Bound states of a tree with four attractive vertices and four leads

The wires are AD, BC, CE, DG, HI of length 1; AB, DF, FH, GJ, HK of length 2. Half-infinite leads start at A, B, D and G. A continuous ψ has the energy ∫ψ′² + Σαψ(vertex)², with α = −1/2 at E, F, G and I; α = 0 at B, H, J and K; α = 1 at C and D; α = 3 at A. Count the levels λ = −κ² below the continuum, and bound them.

Bounds on λ and κ are rounded outwards (lower ones down, upper ones up), and for the supersolution κ coth κℓ is rounded down and κ/sinh κℓ up. Percentages and factors come from the printed bounds, and are rounded up.

For given vertex values, named after the vertices, the least energy is approached with ψ linear on the wires and nearly constant on the leads:

9A²/2 + 3B²/2 + 3C² + 7D²/2 + E²/2 + F²/2 + G² + 2H² + I²/2 + J²/2 + K²/2 − AB − 2AD − 2BC − 2CE − DF − 2DG − FH − GJ − 2HI − HK
= (1/2)(E − 2C)² + (C − B)² + (1/2)(B − A)² + 4(A − D/4)² + (1/2)(I − 2H)² + (1/2)(J − G)² + (1/2)(G − 2D)² + (5/4)(D − 2F/5)² + (3/10)(F − 5H/3)² − (5/6)(H + 3K/5)² + (4/5)K².

With one negative square, there is exactly one negative level.

Cutting every wire at its midpoint lowers all levels, and forcing ψ = 0 at a vertex's neighbours raises the lowest. Either way, each attractive vertex is left at the centre of a star, whose κ solves one equation.

vertex | cut star | pinned star
E, I | κ[tanh(κ/2)] = 1/2, κ ≤ 1.044 | unbound: Σ1/ℓ = 1 ≥ 1/2
F | κ[2 tanh(κ)] = 1/2, κ ≤ 0.522 | unbound: Σ1/ℓ = 1 ≥ 1/2
G | κ[1 + tanh(κ/2) + tanh(κ)] = 1/2, κ ≤ 0.336 | unbound: Σ1/ℓ = 3/2 ≥ 1/2

So λ₁ ≥ −1.09. No pinned star binds, though the network does.

For given vertex values, the least energy plus κ²∫ψ² is a quadratic form. Its matrix Q has the diagonal α + κ×(leads) + Σκ coth κℓ and the off-diagonals −κ/sinh κℓ. At κ = 0.44, (κ coth κℓ, κ/sinh κℓ) is (1.063, 0.969) for ℓ = 1; (0.622, 0.441) for ℓ = 2. Rounded down and applied to (1, 1, 1, 3, 2, 19, 3, 29, 50, 3, 21), Q gives

A: 5.125×1 − 0.441×1 − 0.969×3 = 1.777
B: 2.125×1 − 0.441×1 − 0.969×1 = 0.715
C: 3.126×1 − 0.969×(1 + 2) = 0.219
D: 4.188×3 − 0.969×(1 + 3) − 0.441×19 = 0.309
E: 0.563×2 − 0.969×1 = 0.157
F: 0.744×19 − 0.441×(3 + 29) = 0.024
G: 1.625×3 − 0.969×3 − 0.441×3 = 0.645
H: 2.307×29 − 0.441×(19 + 21) − 0.969×50 = 0.813
I: 0.563×50 − 0.969×29 = 0.049
J: 0.622×3 − 0.441×3 = 0.543
K: 0.622×21 − 0.441×29 = 0.273

Such a positive vector with no negative row (a supersolution) makes Q positive semidefinite, so λ₁ ≥ −0.1936. In general Q has one negative pivot for each level below −κ². Take the pivots from A to K.

At κ = 0.428 they are 5.10, 2.07, 2.67, 3.98, 0.207, 0.684, 1.35, 2.00, 0.090, 0.469, 0.0029, and at 0.427 the negative one is K's −0.0050, so −0.18319 ≤ λ₁ ≤ −0.18232.

Against that upper bound, κ² of the deepest cut star overstates the binding energy by at most a factor of 6.0, and the supersolution, with κ set just above the numerical ground state's, overstates it by at most 6.2%.

With R the inverse of the zero-energy form's matrix, changing one α by −1/Rᵥᵥ makes that form singular, and a level passes through zero.

vertex | α | Rᵥᵥ | the count becomes
A | 3 | 5/16 | 2 for α < −1/5
B | 0 | 37/16 | 2 for α < −16/37 ≈ −0.432
C | 1 | 53/16 | 2 for α < 37/53 ≈ 0.698
D | 1 | 1 | 2 for α < 0
E | −1/2 | 61/4 | 2 for α < −69/122 ≈ −0.566
F | −1/2 | 5/4 | 2 for α < −13/10 ≈ −1.30
G | −1/2 | 6 | 2 for α < −2/3
H | 0 | −3/4 | 0 for α ≥ 4/3
I | −1/2 | −1 | 0 for α ≥ 1/2
J | 0 | 8 | 2 for α < −1/8 ≈ −0.125
K | 0 | 5/4 | 2 for α < −4/5